Ground-state conditions on ⟨X⟩ for the mixed-field Ising model on a bond-depleted checkerboard lattice, J = (1, 0.6, −1), g = 2, h = 2

Spins 1/2 with Pauli matrices X, Y, Z sit on an infinite checkerboard lattice with 1/3 of its bonds removed. Its 2D cell has four sites (A, B1, B2, C), and B1(0,−1) is B1 shifted by (0,−1) cells. Each cell's eight bonds form three symmetry classes:
class 1, J₁ = 1: A–B1, A–B1(0,−1), A–B2, A–B2(−1,0) (making a connected net)
class 2, J₂ = 0.6: A–C, A–C(−1,−1) (making chains)
class 3, J₃ = −1: B1–B2, B1–B2(−1,1) (making chains)
H = Σ J ZᵢZⱼ − h Σ Xᵢ − g Σ Zᵢ counts each bond once, with g = 2 and h = 2. Bound x(B), the mean of ⟨X⟩ over the B sites, from both sides, for every periodic state that has the least energy per site, e.

Bounds and ranges are rounded outwards (lower ends down, upper ends up). Widths and percentages come from the printed numbers.

Let z₁, z₂, z₃ be the means of ⟨ZZ⟩ over each class, x(A), x(B), x(C) those of ⟨X⟩ over each letter's sites and m(A), m(B), m(C) those of ⟨Z⟩ over each letter's sites. Then e = z₁ + 0.3 z₂ − 0.5 z₃ − 0.5 x(A) − x(B) − 0.5 x(C) − 0.5 m(A) − m(B) − 0.5 m(C). A ground state is stationary, ⟨[H, O]⟩ = 0 for any local O. It is also stable, ⟨P†[H, P]⟩ ≥ 0, as no local operator P can lower its energy (Bratteli–Kishimoto–Robinson). Both conditions are linear in the state, so they survive averaging over symmetries.

Call B1 site 0 and its neighbours A, A(0,1), B2, B2(−1,1) sites 1 to 4. Then
  [H, Z₀]/2i = 2Y₀
  [H, Y₀]/2i = 2X₀ − 2Z₀ − X₀Z₁ − X₀Z₂ + X₀Z₃ + X₀Z₄
For P = aZ₀ + ibY₀, stability reads a²(2x(B)) + 2ab(2) + b²(2m(B) + 2x(B) − 2z₁ + 2z₃) ≥ 0 for all real a and b. In particular a = ±b gives 4x(B) + 2m(B) − 2z₁ + 2z₃ + 4 ≥ 0 and 4x(B) + 2m(B) − 2z₁ + 2z₃ − 4 ≥ 0.
Stationarity of Y₀Z₁, with equivalent strings merged, is
  −x(B) + 2⟨X₀Z₁⟩ + 2⟨Y₀Y₁⟩ − 2z₁ − ⟨X₀Z₁Z₂⟩ + ⟨X₀Z₁Z₃⟩ + ⟨X₀Z₁Z₄⟩ = 0.

Any state bounds e from above. These repeat a unit along the given cell vectors, perhaps with commuting or disjoint gates on top, so that interval arithmetic can evaluate them on the infinite lattice.
optimized unit | repeated by | e ≤
four unentangled spins | (1,0) (0,1) | −3.2681
four spins with 8 commuting gates exp(−iθSᶻSᶻ), one a bond, in local axes | (1,0) (0,1) | −3.2729
one 16-site cluster | (2,0) (0,2) | −3.2715
one 16-site cluster joined by four 4-site gates | (2,0) (0,2) | −3.2730

The matrix ⟨P†Q⟩ over any list of operators is positive semidefinite in every state. A ground state averaged over symmetries keeps its energy, so entries can be equated under translations and 4 point operations, and many vanish or coincide by spin symmetries and time reversal. Optimizing over the remaining entries, or moments, is a semidefinite program, whose dual certificate is verified in interval arithmetic. Lists are centred on A, B1 and C, with 1 included, and reach is the sum of an operator's sites' distances from the centre, in bonds. This positivity uses X, Y, Z to reach 2 (51+51+39); H's own bond strings to reach 2 (8+6+2); other Pauli strings on bonds to reach 2 (64+48+16). Stability uses X, Y, Z to reach 1 (21+15+9); bond strings to reach 1 (54+36+18). The equations come from those short products O of two listed operators whose commutator needs no new moment. Each row minimizes and maximizes x(B), and also e where no trial energy is assumed.
row | constraints | moments | equations | x(B) | width, of the possible 2 | e | seconds for x(B)
1 | positivity, and e at most the unentangled state's | 1118 | 0 | 0.292 to 0.409 | 5.9% | ≥ −3.2732 | 3
2 | positivity, and e at most the best trial state's | 1118 | 0 | 0.340 to 0.361 | 1.1% | ≥ −3.2732 | 3
3 | positivity and stationarity, with no trial state | 1118 | 53 | −0.908 to 0.867 | 89% | −3.2732 to 3.4142 | 2
4 | row 3, and stability for P on one site | 1118 | 53 | 0.346 to 0.379 | 1.7% | −3.2732 to −3.2111 | 2
5 | row 3, and stability for sums of one-site operators | 1118 | 53 | 0.348 to 0.361 | 0.65% | −3.2732 to −3.2465 | 2
6 | row 5, with bond strings in those sums | 1445 | 139 | 0.350 to 0.351 | 0.050% | −3.2732 to −3.2727 | 7
7 | row 6 without stationarity | 1445 | 0 | 0.350 to 0.352 | 0.10% | −3.2732 to −3.2719 | 6
8 | row 6, and e at most the best trial state's | 1445 | 139 | 0.350 to 0.351 | 0.050% | ≥ −3.2732 | 7
9 | row 8 with longer lists | 3505 | 228 | 0.350 to 0.351 | 0.050% | ≥ −3.2732 | 68

Row 9 takes X, Y, Z to reach 3 (129+111+87); H's own bond strings to reach 5 (56+46+34) for positivity. The trial energy alone (row 2) leaves a window of 0.021, stability and stationarity alone (row 6) leave 0.001, and together (row 8) they leave 0.001. With no wavefunction at all, the conditions prove e ≤ −3.2727, which beats the unentangled state but not the best one.

The rows' certificates aren't printed. Row 1 gives the best lower bound on e, and a trial state the best upper one. So −3.2732 ≤ e ≤ −3.2730. Diagonalizing 16 sites with periods (2,0) (0,2) gives an uncertified −3.2731.
The result is 0.350 ≤ x(B) ≤ 0.351, from row 6. The unentangled state has 0.342, which is ruled out, and the best trial state has 0.350. Row 8 also bounds other symmetry-averaged means:
mean | proved range
z₁ | −0.752 to −0.751
z₂ | −0.669 to −0.668
z₃ | 0.877 to 0.878
ZZ on A–A(1,0) (2 steps apart) | 0.633 to 0.636
ZZ on A–B1(−1,0) (2 steps apart) | −0.746 to −0.744
ZZ on A–C(−1,0) (3 steps apart) | −0.658 to −0.654

At other fields, row 6 needs no trial state to give:
h | x(B) | e | width of e's range, relative to its lower end
0.5 | 0.083 to 0.615 | −2.8301 to −1.1608 | 59%
1 | 0.168 to 0.251 | −2.9195 to −2.6837 | 8.1%
1.5 | 0.257 to 0.258 | −3.0678 to −3.0673 | 0.016%
2.5 | 0.447 to 0.449 | −3.5332 to −3.5325 | 0.020%
3 | 0.547 to 0.549 | −3.8437 to −3.8428 | 0.023%
4 | 0.727 to 0.729 | −4.5911 to −4.5897 | 0.030%